Lowest level of an undecomino with repulsive walls

· · · · A B
C D E F G ·
· H · I · ·
J K · · · ·

In the union of these 11 unit squares, a particle has the energy ∫|∇ψ|² + ∮αψ², so that ∂ψ/∂n + αψ = 0 on the boundary. Here α = 3 on every wall. Bound the lowest eigenvalue λ, in the continuum. Then bound the probabilities of some well-occupied squares.

Bounds, including those on probabilities, are rounded outwards (lower ones down, upper ones up). Gaps and the probabilities' ranges come from the printed bounds.

A constant ψ gives λ ≤ (3×24)/11 = 72/11. Along a straight run of squares, the energy per unit probability is at least the lowest level of an interval with the same length and end coefficients.

direction | runs | length | α at the ends | level ≥
along x | AB, JK | 2 | 3, 3 | 1.42
along x | CDEFG | 5 | 3, 3 | 0.30
along x | H, I | 1 | 3, 3 | 3.90
along y | AG, FI | 2 | 3, 3 | 1.42
along y | B, C, E, J | 1 | 3, 3 | 3.90
along y | DHK | 3 | 3, 3 | 0.74

No square's two runs are cheaper than D's, so slicing gives λ ≥ 1.04.

From above, try a piecewise bilinear ψ with these corner values:

 ·  ·  ·  ·  3 10  3
 2  6  9 13 19 16  2
 1  9 11 18 20  3  ·
 0  5  4  4  3  ·  ·
 1  3  1  ·  ·  ·  ·

Summed over A to K, ∫|∇ψ|² = (850 + 748 + 238 + 76 + 264 + 166 + 1012 + 192 + 1452 + 84 + 52)/6 = 2567/3 and ∫ψ² = (5584 + 2524 + 844 + 2794 + 5982 + 11104 + 8026 + 1986 + 5280 + 222 + 406)/36 = 11188/9. The integral of ψ² is 1743 where α = 3. So λ ≤ 27381/5594 ≤ 4.895.

Hersch's method gives each shared edge its own number p, and adds p∫ψ² over that edge to the energy on one side and −p∫ψ² on the other, which changes nothing in total. Each square then separates into intervals with these Robin coefficients at their ends (α at walls), and λ is at least the lowest square's level. The table gives each interval's two coefficients and its ground state, with rounded constants and coordinates measured within the square, and adds up the exact levels, each rounded down.

square | x ends: ground state | y ends: ground state | level ≥
A | (3, 1.02): sin(1.63x + 0.50) | (−0.47, 3): sin(0.772(1−y) + 0.25) | 2.66 + 0.59 = 3.25
B | (−1.02, 3): sinh(0.813(1−x) + 0.28) | (3, 3): sin(1.98y + 0.58) | −0.67 + 3.90 = 3.23
C | (3, −1.02): sinh(0.813x + 0.28) | (3, 3): sin(1.98y + 0.58) | −0.67 + 3.90 = 3.23
D | (1.02, 0.1): cos(0.935x − 0.83) | (0.73, 3): sin(1.54(1−y) + 0.47) | 0.87 + 2.36 = 3.23
E | (−0.1, −0.49): cosh(0.816x − 0.12) | (3, 3): sin(1.98y + 0.58) | −0.67 + 3.90 = 3.23
F | (0.49, 0.15): cos(0.764x − 0.57) | (1.02, 3): sin(1.63(1−y) + 0.50) | 0.58 + 2.66 = 3.24
G | (−0.15, 3): sin(1.09(1−x) + 0.35) | (3, 0.47): sin(1.44y + 0.45) | 1.17 + 2.07 = 3.24
H | (3, 3): sin(1.98x + 0.58) | (0.47, −0.73): cosh(0.811y + 0.66) | 3.90 − 0.66 = 3.24
I | (3, 3): sin(1.98x + 0.58) | (3, −1.02): sinh(0.813y + 0.28) | 3.90 − 0.67 = 3.23
J | (3, −1.02): sinh(0.813x + 0.28) | (3, 3): sin(1.98y + 0.58) | −0.67 + 3.90 = 3.23
K | (1.02, 3): sin(1.63(1−x) + 0.50) | (3, −0.47): sin(0.772y + 0.25) | 2.66 + 0.59 = 3.25

Hence λ ≥ 3.23, set by B, C, D, E, I and J. Subdividing tightens this. Each row below uses the optimal p on its grid for the lower bound, and Rayleigh–Ritz with piecewise biquadratic functions for the upper one. Graded parts grow as 1:3:5:… from both ends.

parts per side | numbers p | functions | lower | upper | gap/upper | time
1 | 10 | 69 | 3.24 | 3.39 | 4.4% | 10 ms
2 equal | 64 | 225 | 3.317 | 3.375 | 1.7% | 30 ms
4 graded | 304 | 801 | 3.355 | 3.371 | 0.47% | 50 ms
8 graded | 1312 | 3009 | 3.3659 | 3.3700 | 0.12% | 0.2 s
16 graded | 5440 | 11649 | 3.3689 | 3.3700 | 0.033% | 0.8 s

Add a potential ±v where the ground state has probability P. As a trial state it gives λ(±v) ≤ λ ± vP, so with λ ≤ 3.3700, Hersch's lower bounds on λ(+v) and λ(−v) confine P.

place | v | λ(+v) ≥ | λ(−v) ≥ | proved range of P | best trial state
F | 0.2 | 3.4121 | 3.3174 | 21.0% to 26.3% | 23.7%
E | 0.2 | 3.4001 | 3.3331 | 15.0% to 18.5% | 16.7%
D | 0.2 | 3.3953 | 3.3338 | 12.6% to 18.1% | 15.3%
G | 0.2 | 3.3919 | 3.3396 | 10.9% to 15.2% | 13.0%